The saturation field of the Hubbard model on the chain of face-sharing octahedra

Spin-½ electrons move on an infinite one-dimensional lattice with sites A, B and C in each cell. Each cell's bonds, with the far end's cell offset in brackets, are of two types:
  α (in triangles): A–B, A–C, B–C, with t = 1
  β (between triangles): A–B(1), A–C(1), B–A(1), B–C(1), C–A(1), C–B(1), with t = 0.25
Each site has six bonds.

  H = −Σ_bonds t T_ij + Σ_sites U d_i,

with T_ij = Σ_σ (c†_iσ c_jσ + h.c.), n_i = n_i↑ + n_i↓ and d_i = n_i↑ n_i↓. Here U = 16. There is n = 1 electron per site. A field adds −ω times the total Sᶻ. What is the least ω = ω_c at which the state with all spins up is a ground state?

Bounds are rounded outwards (lower ones down, upper ones up), and Lanczos's values of Δ up; a tiny safety margin can shift even round values. Percentages come from the printed bounds.

A lower bound on ω_c. The polarized state cannot hop, and is an eigenstate of H with energy 0 per site. If one flipped spin changes H by Δ, a dilute gas of them wins for ω < −Δ. Apply −S⁻_A + S⁻_B, summed over the cells R with phase exp(ikR) at k = 0. Lanczos's recursion from this state has the diagonal elements 0, 16, 16, 16, 16 and squared couplings 6.75, 7.4375, 8033/1904, ≈6.0523. Numbers marked ≈ are rounded from exact fractions, which the later steps use. Two vectors give Δ = 8 − √(64 + 6.75) ≤ −0.4113, and further ones −0.4226, −0.4228 and −0.4228.
A larger basis has every configuration, up to translation, that H reaches in a few steps from a flip within one site. With 153 of them, the lowest Δ is about −0.423 at k = 0, −0.420 at π/6, −0.414 at π/3, −0.404 at π/2, −0.395 at 2π/3, −0.388 at 5π/6 and −0.386 at π. At k = 0 the proved bounds are:
steps | configurations | ω_c is at least
1 | 21 | 0.4184
2 | 45 | 0.4228
Going on to 225 configurations adds nothing at this precision.
The flip can also fall apart. A hole at k = 0 changes H by at most −1.5000, and a distant down electron at k = 0 by at most 13.0000, which together prove nothing.

An upper bound. Spread the terms of one cell of H − ωSᶻ − μ Σ n_i over equivalent places in a cluster operator h, or in several (I, II, …). The whole is then a positive sum of symmetric copies of these, so if all spins up is lowest in each, it is an exact ground state. The table has the least ω for which this was proved, with each type of term's total shared equally and with the shares optimized. In equal sharing, each of several clusters counts once for every symmetric copy that it has per cell. All sites are equivalent. Sites are named by position, so B1 is site B of cell 1.
row | sites | bonds | equal weights | optimized | excess over 0.4228 | seconds
(a) | A0 B0; A0 B1 | 1α; 1β | 6.423 | 2.001 | 373% | <0.1
(b) | A0 B0 C1 | 1α 2β | 2.071 | 1.078 | 155% | 0.1
(c) | A0 B0 C0 A1 | 3α 2β | 0.775 | 0.597 | 41% | 0.2
(d) | A0 B0 C0 A1 B1 | 4α 4β | 0.663 | 0.514 | 22% | 0.4
(e) | A0 A1 B1 C1 A2 | 3α 4β | 1.103 | 0.503 | 19% | 0.4
(f) | A0 B0 C0 A1 B1 C1 | 6α 6β | 0.475 | 0.475 | 12% | 0.5
(g) | A0 B0 C0 A1 B1 C1 A2 | 6α 8β | 0.599 | 0.449 | 6.2% | 7
(h) | A0 B0 A1 B1 C1 A2 B2 | 5α 8β | 0.803 | 0.451 | 6.7% | 5

Row (a), with sites numbered from 1 as listed, has bonds α 12 in I and β 12 in II. At ω = 2.01 and μ = 3.475, take
  h on I = −3 T_12 + 31.996(d_1 + d_2)/2 − 4.118(n_1 + n_2)/2 − 4.01(Sᶻ_1 + Sᶻ_2)/2.
  h on II = −1.5 T_12 + 16.004(d_1 + d_2)/2 − 6.307(n_1 + n_2)/2 − 2.02(Sᶻ_1 + Sᶻ_2)/2.
All spins up has −6.123 and −7.317. With Sᶻ lower by ½, 1, 3/2, … the lowest levels exceed that by about 0.06, 0.005, 2.07, 4.01 on I; 2.16, 0.01, 3.17, 2.02 on II. So ω_c ≤ 2.01. The table's 2.001 has a separate certificate, not shown, with less rounded coefficients.

Row (b) has bonds α 12, β 13 23. At ω = 1.08 and μ = 8.559, take
  h = −3 T_12 − 1.5(T_13 + T_23)/2 + 48.012(d_1 + d_2)/2 − 0.012 d_3 − 25.713(n_1 + n_2)/2 + 0.036 n_3 − 3.031(Sᶻ_1 + Sᶻ_2)/2 − 0.209 Sᶻ_3.
All spins up has −27.297. The levels exceed that by about 0.0008, 0.003, 0.02, 0.22, 3.01, 3.24. So ω_c ≤ 1.08. The table's 1.078 has a separate certificate.

Row (d) has bonds α 12 13 23 45, β 15 24 34 35. At ω = 0.52 and μ = 7.214, take
  h = −0.709 T_12 − 2.241(T_13 + T_23)/2 − 0.05 T_45 − 0.515(T_15 + T_24)/2 − 0.985(T_34 + T_35)/2 + 20.316(d_1 + d_2)/2 + 26.158 d_3 + 1.526(d_4 + d_5)/2 − 9.118(n_1 + n_2)/2 − 12.25 n_3 − 0.274(n_4 + n_5)/2 − 0.778(Sᶻ_1 + Sᶻ_2)/2 − 0.562 Sᶻ_3 − 0.22(Sᶻ_4 + Sᶻ_5)/2.
All spins up has −22.422. The levels exceed that by about 0.13, 0.004, 0.09, 0.06, 0.20, 0.18, 0.57, 0.56, 1.57, 1.56. So ω_c ≤ 0.52. The table's 0.514 has a separate certificate.

Row (f) has bonds α 12 13 23 45 46 56, β 15 16 24 26 34 35. At ω = 0.48 and μ = 2.737, take
  h = −3(T_12 + T_13 + T_23 + T_45 + T_46 + T_56)/6 − 1.5(T_15 + T_16 + T_24 + T_26 + T_34 + T_35)/6 + 48(d_1 + d_2 + d_3 + d_4 + d_5 + d_6)/6 − 8.211(n_1 + n_2 + n_3 + n_4 + n_5 + n_6)/6 − 1.44(Sᶻ_1 + Sᶻ_2 + Sᶻ_3 + Sᶻ_4 + Sᶻ_5 + Sᶻ_6)/6.
All spins up has −8.931. The levels exceed that by about 0.74, 0.003, 0.28, 0.06, 0.34, 0.27, 0.58, 0.54, 1.00, 0.96, 1.94, 1.44. So ω_c ≤ 0.48. The table's 0.475 has a separate certificate.

Row (g) is best, and equal weights reach only 0.475. Result: 0.4228 ≤ ω_c ≤ 0.449. So no larger complex can lie more than 0.0262 per flip below the best of the trial states. The upper bound comes from row (g), by a separate certificate that is not shown.